Solvable potentials from below for a well between two plateaus

(a) A particle on the line has H = −d²/dx² + V with V = 12 tanh⁴x + tanh²x − (1/4) tanh x (ħ²/2m = 1). E₀ < E₁ < … are its levels. Bound the first levels from below, each by its own solvable potential, and enclose the spacing E₁ − E₀.
(b) As in (a), with V = 12 tanh⁴x + 9 tanh²x − (1/4) tanh x.

Bounds are rounded outwards (lower ones down, upper ones up). Percentages and bounds on E₁ − E₀ come from the rounded numbers as printed.

(a) Put t = tanh x ∈ (−1, 1), so that t′ = 1 − t² and V = 12t⁴ + t² − t/4, which tends to 53/4 on the left and 51/4 on the right.

By the min–max principle, V ≥ V₀ + C everywhere puts each level at least C above the matching level of V₀. The best V₀ can differ for each n.

Level n = 0. The Rosen–Morse potential V₀ = 77t²/16 − 21t/80 has levels eₙ = 77/16 − (7/4 − n)² − (441/25600)/(7/4 − n)² while 7/4 − n > √210/40, and a continuum from 91/20. Since
  V − V₀ + 1/3 = 12t⁴ − 61t²/16 + t/80 + 1/3 = (t + 2/5)²[12(t − 2/5)² + 11/400] + (163/7500 − 19t/2000) ≥ 0
min–max gives E₀ ≥ 2791/1600 − 1/3 = 6773/4800.

Level n = 1. The Rosen–Morse potential V₀ = 165t²/16 − 11t/40 has levels eₙ = 165/16 − (11/4 − n)² − (121/6400)/(11/4 − n)² while 11/4 − n > √55/20, and a continuum from 803/80. Since
  V − V₀ + 46/25 = 12t⁴ − 149t²/16 + t/40 + 46/25 = 12(t + 5/8)²(t − 5/8)² + (1/16)(t + 1/5)² + 33/5120 ≥ 0
min–max gives E₁ ≥ 141979/19600 − 46/25 = 21183/3920.

Level n = 2. The Rosen–Morse potential V₀ = 130t²/9 − 2t/9 has levels eₙ = 130/9 − (10/3 − n)² − (1/81)/(10/3 − n)² while 10/3 − n > 1/3, and a continuum from 128/9. Since
  V − V₀ + 23/6 = 12t⁴ − 121t²/9 − t/36 + 23/6 = (t − 3/4)²[12(t + 3/4)² + 19/486] + (4/243)(t + 15/16)² ≥ 0
min–max gives E₂ ≥ 1823/144 − 23/6 = 1271/144.

Upper bounds. The eigenvalues of H on any two-dimensional subspace, its Ritz values, lie above E₀ and E₁ in turn. Take φ = sech²x and the orthogonal χ = tφ. Matrix elements are taken as (g, Hh) = ∫(g′h′ + Vgh). Averaging over the normalized φ², (n + 4)⟨tⁿ⁺¹⟩ = n⟨tⁿ⁻¹⟩, so ⟨t⟩ = 0, ⟨t²⟩ = 1/5, ⟨t³⟩ = 0, ⟨t⁴⟩ = 3/35, ⟨t⁵⟩ = 0 and ⟨t⁶⟩ = 1/21. Then
  (φ, Hφ) = ⟨12t⁴ + 5t² − t/4⟩ = 36/35 + 1 = 71/35
  (φ, Hχ) = ⟨12t⁵ + 7t³ − t²/4 − 2t⟩ = −1/20
  (χ, Hχ) = ⟨12t⁶ + 10t⁴ − t³/4 − 6t² + 1⟩ = 4/7 + 6/7 − 6/5 + 1 = 43/35
  ‖χ‖² = ⟨t²⟩ = 1/5
The Ritz values solve (E − 71/35)(E − 43/7) = 1/80, so E₀ ≤ 143/35 − √((72/35)² + 1/80) < 2.03 and E₁ ≤ 143/35 + √((72/35)² + 1/80) < 6.15.

So 1.41 ≤ E₀ ≤ 2.03 and 5.40 ≤ E₁ ≤ 6.15, which gives 3.37 ≤ E₁ − E₀ ≤ 4.74. Numerically (not certified) the levels are 1.940, 6.108 and 9.890, so the lower bounds 1.41, 5.40 and 8.82 miss by 13%, 17% and 26% of the first spacing.

(b) Put t = tanh x ∈ (−1, 1), so that t′ = 1 − t² and V = 12t⁴ + 9t² − t/4, which tends to 85/4 on the left and 83/4 on the right.

Level n = 0. The Rosen–Morse potential V₀ = 12t² − 3t/10 has levels eₙ = 12 − (3 − n)² − (9/400)/(3 − n)² while 3 − n > √15/10, and a continuum from 117/10. Since
  V − V₀ + 6/25 = 12t⁴ − 3t² + t/20 + 6/25 = 12(t² − 1/8)² + (t/20 + 21/400) ≥ 0
min–max gives E₀ ≥ 1199/400 − 6/25 = 1103/400.

Level n = 1. The Rosen–Morse potential V₀ = 285t²/16 − 3t/16 has levels eₙ = 285/16 − (15/4 − n)² − (9/1024)/(15/4 − n)² while 15/4 − n > √6/8, and a continuum from 141/8. Since
  V − V₀ + 17/10 = 12t⁴ − 141t²/16 − t/16 + 17/10 = 12(t² − 3/8)² + (3/16)(t − 1/6)² + 7/960 ≥ 0
min–max gives E₁ ≥ 79367/7744 − 17/10 = 331011/38720.

Level n = 2. The Rosen–Morse potential V₀ = 208t²/9 − 13t/45 has levels eₙ = 208/9 − (13/3 − n)² − (169/8100)/(13/3 − n)² while 13/3 − n > √130/30, and a continuum from 1027/45. Since
  V − V₀ + 17/4 = 12t⁴ − 127t²/9 + 7t/180 + 17/4 = 12(t² − 7/12)² + (t + 1)(3/20 − t/9) + 1/60 ≥ 0
min–max gives E₂ ≥ 778931/44100 − 17/4 = 295753/22050.

Upper bounds. Take φ = sech³x and the orthogonal χ = tφ. Averaging over the normalized φ², (n + 6)⟨tⁿ⁺¹⟩ = n⟨tⁿ⁻¹⟩, so ⟨t⟩ = 0, ⟨t²⟩ = 1/7, ⟨t³⟩ = 0, ⟨t⁴⟩ = 1/21, ⟨t⁵⟩ = 0 and ⟨t⁶⟩ = 5/231. Then
  (φ, Hφ) = ⟨12t⁴ + 18t² − t/4⟩ = 4/7 + 18/7 = 22/7
  (φ, Hχ) = ⟨12t⁵ + 21t³ − t²/4 − 3t⟩ = −1/28
  (χ, Hχ) = ⟨12t⁶ + 25t⁴ − t³/4 − 8t² + 1⟩ = 20/77 + 25/21 − 8/7 + 1 = 302/231
  ‖χ‖² = ⟨t²⟩ = 1/7
The Ritz values solve (E − 22/7)(E − 302/33) = 1/112, so E₀ ≤ 1420/231 − √((694/231)² + 1/112) < 3.15 and E₁ ≤ 1420/231 + √((694/231)² + 1/112) < 9.16.

So 2.75 ≤ E₀ ≤ 3.15 and 8.54 ≤ E₁ ≤ 9.16, which gives 5.39 ≤ E₁ − E₀ ≤ 6.41. Numerically (not certified) the levels are 3.099, 9.131 and 14.378, so the lower bounds 2.75, 8.54 and 13.41 miss by 5.8%, 9.8% and 16% of the first spacing.